Two bosons and an impurity in a one-dimensional trap

Two identical bosons A of mass 2 and an atom B of mass 1 move on a continuous line, each in a harmonic trap with ħ = ω = 1. Pairs repel by gδ(x − x′), with g(AA) = 0.5 and g(AB) = 10. E is the second level of odd parity of the internal motion, without the centre of mass's ½.

Bounds are rounded outwards (lower ones down, upper ones up). Gaps come from the printed numbers.

In mass-scaled coordinates this is a plane oscillator, where a pair of reduced mass μ makes a δ line of strength γ = g√μ: 0.5√1 = 0.50000 for AA and 10√(2/3) = 8.1650 for AB. Each ordering fills a wedge of angle φ, with cos²φ = 1 × (2/3)/2² = 1/6 (65.905°) for AAB and cos²φ = (2/3) × (2/3)/1² = 4/9 (48.190°) for ABA. Free levels are 2, 4, 4, 6, 6, 6, 8, 8, …, and hard cores on all three pairs give 3 + 180°/65.905° in AAB, so 4 ≤ E ≤ 5.732.

In the free states with (3, 0) and (1, 2) quanta along and across AA, √π V = 0.50000 × [[1, 0], [0, 1/2]] + 2 × 8.1650 × [[0.1782, −0.1403], [−0.1403, 77/144]] ≈ [[3.410, −2.291], [−2.291, 8.982]], with eigenvalues 2.589 and 9.803, so first order estimates 4 + 2.589/√π = 5.461.

Weinstein weakens each line by letting it act on only n Hermite modes. With G their free resolvent, each negative eigenvalue of 1/γ + G(ε) is a level lifted above ε. Take ε = 4.06 and the mode x exp(−x²/2), which leaves 2.56 for the motion across. On one line G = Γ(−1.03)/2Γ(−0.53) = −4.6342. Between lines whose directions differ by θ, √π G = Σⱼ C(2j, j) 4⁻ʲ cos²ʲ⁻¹θ (cos²θ − 2j sin²θ)/(2j + 2 − ε):
AA and AB, θ = 65.905°: √(1/6) × [−1/2.06 + (3/4)/0.06 − (19/96)/1.94 − (145/3456)/3.94 − 0.00823/5.94 + …], so the whole series gives G = 2.7410
AB and the other AB, θ = 180° − 48.190°: −√(4/9) × [−1/2.06 + (1/3)/0.06 − (8/27)/1.94 − (130/729)/3.94 − (70/729)/5.94 + …], so G = −1.8226.
On AA and the normalized sum of the AB modes (whose coupling to AA gains √2), 1/γ + G = [[2.0000 − 4.6342, 3.8764], [3.8764, 0.1225 − 4.6342 − 1.8226]], with eigenvalues −8.78 and −0.189. Of three free levels under 4.06, one can stay, so E ≥ 4.06. At 4.11, [[−0.487, 2.028], [2.028, −3.239]] lifts one of three, too few.

Rayleigh–Ritz with polynomials in each wedge's polar coordinates gives upper bounds. Gaps are relative to the shift from 4, about 0.531.
n | trial functions | lower | upper | gap | time
1 | hard cores | 4.06 | 5.74 | 316% | 50 ms
2 | 12 | 4.51 | 5.14 | 119% | 60 ms
4 | 40 | 4.5295 | 4.5316 | 0.40% | 80 ms
8 | 84 | 4.53101 | 4.53144 | 0.081% | 80 ms
16 | 180 | 4.531320 | 4.531415 | 0.018% | 0.18 s
32 | 288 | 4.531391 | 4.531414 | 0.0043% | 0.36 s
So 4.531391 ≤ E ≤ 4.531414. Eight modes give 4.277 without AA (whose trial ⟨V⟩ is 0.211) and 4.135 without AB (whose trial ⟨V⟩ is 0.069).

The same methods enclose the other low levels of this symmetry.
level | free | bounds (lower at n = 8) | all cores hard
lowest | 2 | [2.57961, 2.57976] | 1 + 180°/65.905° ≈ 3.731 in AAB
third | 4 | [5.175355, 5.175358] | 1 + 360°/65.905° ≈ 6.462 in AAB
fourth | 6 | [6.49721, 6.49803] | 5 + 180°/65.905° ≈ 7.731 in AAB
fifth | 6 | [7.146858, 7.146871] | 3 + 360°/65.905° ≈ 8.462 in AAB
sixth | 6 | [7.704721, 7.704725] | 1 + 360°/48.190° ≈ 8.470 in ABA

Scaling all couplings:
g(AA), g(AB) | lower at n = 16 | upper
0.05, 1 | 4.1175254 | 4.1175266
0.25, 5 | 4.361574 | 4.361613
1, 20 | 4.75245 | 4.75260
5, 100 | 5.360023 | 5.360092